A ground-state bootstrap for a spin-½ chain with XYY, YYX and YZY terms

Each site n ∈ ℤ has a spin ½, with Pauli matrices Xₙ, Yₙ, Zₙ, and

H = Σₙ [−XₙYₙ₊₁Yₙ₊₂ − YₙYₙ₊₁Xₙ₊₂ − 0.5 YₙZₙ₊₁Yₙ₊₂].

Without a trial state, bound ⟨ZₙXₙ₊₁⟩ and the energy per site, e, in every translation-invariant ground state.

Bounds are rounded outwards (lower ones down, upper ones up). Widths and percentages come from the printed bounds.

A ground state is stationary and no local operator A can lower its energy, so ⟨[H, A]⟩ = 0 and ⟨A†[H, A]⟩ ≥ 0. Here

[H, Xₙ] = 2i(Xₙ₋₂Yₙ₋₁Zₙ + 0.5Yₙ₋₂Zₙ₋₁Zₙ + Xₙ₋₁ZₙYₙ₊₁ − 0.5Yₙ₋₁YₙYₙ₊₁ + Yₙ₋₁ZₙXₙ₊₁ + ZₙYₙ₊₁Xₙ₊₂ + 0.5ZₙZₙ₊₁Yₙ₊₂),
[H, Yₙ] = 2i(−Yₙ₋₂Yₙ₋₁Zₙ + 0.5Yₙ₋₁XₙYₙ₊₁ − ZₙYₙ₊₁Yₙ₊₂),
[H, Zₙ] = 2i(−Xₙ₋₂Yₙ₋₁Xₙ + Yₙ₋₂Yₙ₋₁Yₙ − 0.5Yₙ₋₂Zₙ₋₁Xₙ − Xₙ₋₁XₙYₙ₊₁ − Yₙ₋₁XₙXₙ₊₁ − XₙYₙ₊₁Xₙ₊₂ − 0.5XₙZₙ₊₁Yₙ₊₂ + YₙYₙ₊₁Yₙ₊₂).

A semidefinite program over locally translation-invariant density matrices on four spins gives only ⟨ZₙXₙ₊₁⟩ ≥ −0.708. Each line adds one equation, or the real part of one inequality, rescaled and with its strings translated to the origin. It was picked for its gain and brevity, from up to 12 violated ones tried at that step. Its value at the previous optimum and the program's new bound follow. Any last steps that gained almost nothing are left out.
- A = X₂ + Z₁X₂: ⟨Y₁Y₃ + 3X₁Y₂Y₃ + 5Y₁Y₂X₃ + 3Y₁Z₂Y₃ + 2Z₁Y₂Y₃X₄ + Z₁Y₂Z₃Y₄⟩ ≥ 0 (was −1.41), and now ⟨ZₙXₙ₊₁⟩ ≥ −0.701.
- A = Y₁X₂: ⟨Y₁Y₂ − 2Z₁X₂ − 2X₁Z₃ + 2Y₁Y₂Z₃X₄ − 2Y₁Z₂Y₃X₄ − Y₁Z₂Z₃Y₄⟩ = 0 (was 2.02), and now ⟨ZₙXₙ₊₁⟩ ≥ −0.686.
- A = Y₁ + 2iX₁Z₂ + 2Y₁Z₂: ⟨42X₁Y₂Y₃ + 8Y₁X₂Y₃ + 42Y₁Y₂X₃ + 17Y₁Z₂Y₃ + 8Y₁Y₂X₃Z₄ + 16Z₁X₂Y₃Y₄ + 16Z₁Y₂Y₃X₄ + 8Z₁Y₂Z₃Y₄⟩ ≥ 0 (was −11.63), and now ⟨ZₙXₙ₊₁⟩ ≥ −0.676.

Starting afresh from ⟨ZₙXₙ₊₁⟩ ≤ 0.708:
- A = X₂ − Z₁X₂: ⟨Y₁Y₃ − 3X₁Y₂Y₃ − 5Y₁Y₂X₃ − 3Y₁Z₂Y₃ + 2Z₁Y₂Y₃X₄ + Z₁Y₂Z₃Y₄⟩ ≤ 0 (was 1.41), and now ⟨ZₙXₙ₊₁⟩ ≤ 0.696.
- A = Y₂ + 2iZ₂ − 2iZ₁Z₂: ⟨16Y₁Y₂ + 8Y₁Y₃ − 38X₁Y₂Y₃ − 42Y₁Y₂X₃ − 25Y₁Z₂Y₃ − 8Z₁Y₃Y₄ + 16Z₁X₂Y₃Y₄ + 16Z₁Y₂Y₃X₄ + 8Z₁Y₂Z₃Y₄⟩ ≤ 0 (was 12.40), and now ⟨ZₙXₙ₊₁⟩ ≤ 0.691.
- A = Y₁X₂: ⟨Y₁Y₂ − 2Z₁X₂ − 2X₁Z₃ + 2Y₁Y₂Z₃X₄ − 2Y₁Z₂Y₃X₄ − Y₁Z₂Z₃Y₄⟩ = 0 (was −0.90), and now ⟨ZₙXₙ₊₁⟩ ≤ 0.678.
- A = Y₁Z₂: ⟨2X₁X₂ + 2X₁X₃ − 2Y₁Y₃ + 2Y₁X₂Y₃X₄ + Y₁X₂Z₃Y₄ − 2Y₁Y₂Y₃Y₄ + 2Y₁Y₂Z₃Z₄⟩ = 0 (was −0.96), and now ⟨ZₙXₙ₊₁⟩ ≤ 0.673.

Starting afresh from e ≤ 1.461:
- A = 2Z₁ + iY₁X₂: ⟨13X₁Y₂Y₃ − 4X₁Z₂Z₃ + 15Y₁Y₂X₃ + 5Y₁Z₂Y₃ + 2Z₁Y₂Y₃ − 4Z₁Z₂X₃ + 4Y₁Y₂X₄⟩ ≥ 0 (was −28.17), and now e ≤ 0.553.
- A = Z₁ − iY₁X₂: ⟨4X₁Y₂Y₃ + 2X₁Z₂Z₃ + 6Y₁Y₂X₃ + 2Y₁Z₂Y₃ − Z₁Y₂Y₃ + 2Z₁Z₂X₃ − 2Y₁Y₂X₄⟩ ≥ 0 (was −5.86), and now e ≤ 0.195.
- A = X₁Z₂: ⟨6X₁Y₂Y₃ + 2Y₁Y₂X₃ + 3Y₁Z₂Y₃⟩ ≥ 0 (was −3.44), and now e ≤ 0.041.

The state may be averaged over complex conjugation and over the Pauli strings that commute with H, which settles many equations. With the remaining ones that fit the window (for single strings A within it), and the inequalities of all A on k adjacent spins, the bounds are as follows. Widths are those of e, relative to the estimate |e| ≈ 1.15904 from the trial state below.

spins | k | equations | ⟨ZₙXₙ₊₁⟩ | e | width / |e| | time
3 | 1 | 1 | −0.708 to 0.708 | −2.062 to 0.001 | 178% | 0.07 s
4 | 2 | 5 | −0.658 to 0.643 | −1.461 to 0.001 | 126% | 0.1 s
5 | 3 | 22 | −0.512 to 0.515 | −1.2560 to −0.551 | 61% | 2 s
6 | 3 | 92 | −0.477 to 0.477 | −1.256 to −0.554 | 61% | 18 s

A matrix-product state of bond dimension 32 has ⟨ZₙXₙ₊₁⟩ = −0.4311 and proves e ≤ −1.15904. On five spins:

conditions | ⟨ZₙXₙ₊₁⟩
equations only | −0.612 to 0.648
equations, k = 1 | −0.610 to 0.627
equations, k = 2 | −0.604 to 0.609
equations, k = 3 | −0.512 to 0.515
e ≤ −1.15904 only | −0.538 to 0.098
equations, k = 3, e ≤ −1.15904 | −0.480 to 0.061

The interval from commutators, of width 1.027, is 1.6 times wider than the one from the trial energy, of width 0.636. On five spins positivity alone gives e ≥ −1.2562, and commutators raise that to −1.2560, closing about 0.2% of its gap to −1.15904. Without a trial state, the best bounds are −0.477 ≤ ⟨ZₙXₙ₊₁⟩ ≤ 0.477 and −1.256 ≤ e ≤ −0.554. They come from the first table's row for six spins. The programs' certificates are not printed.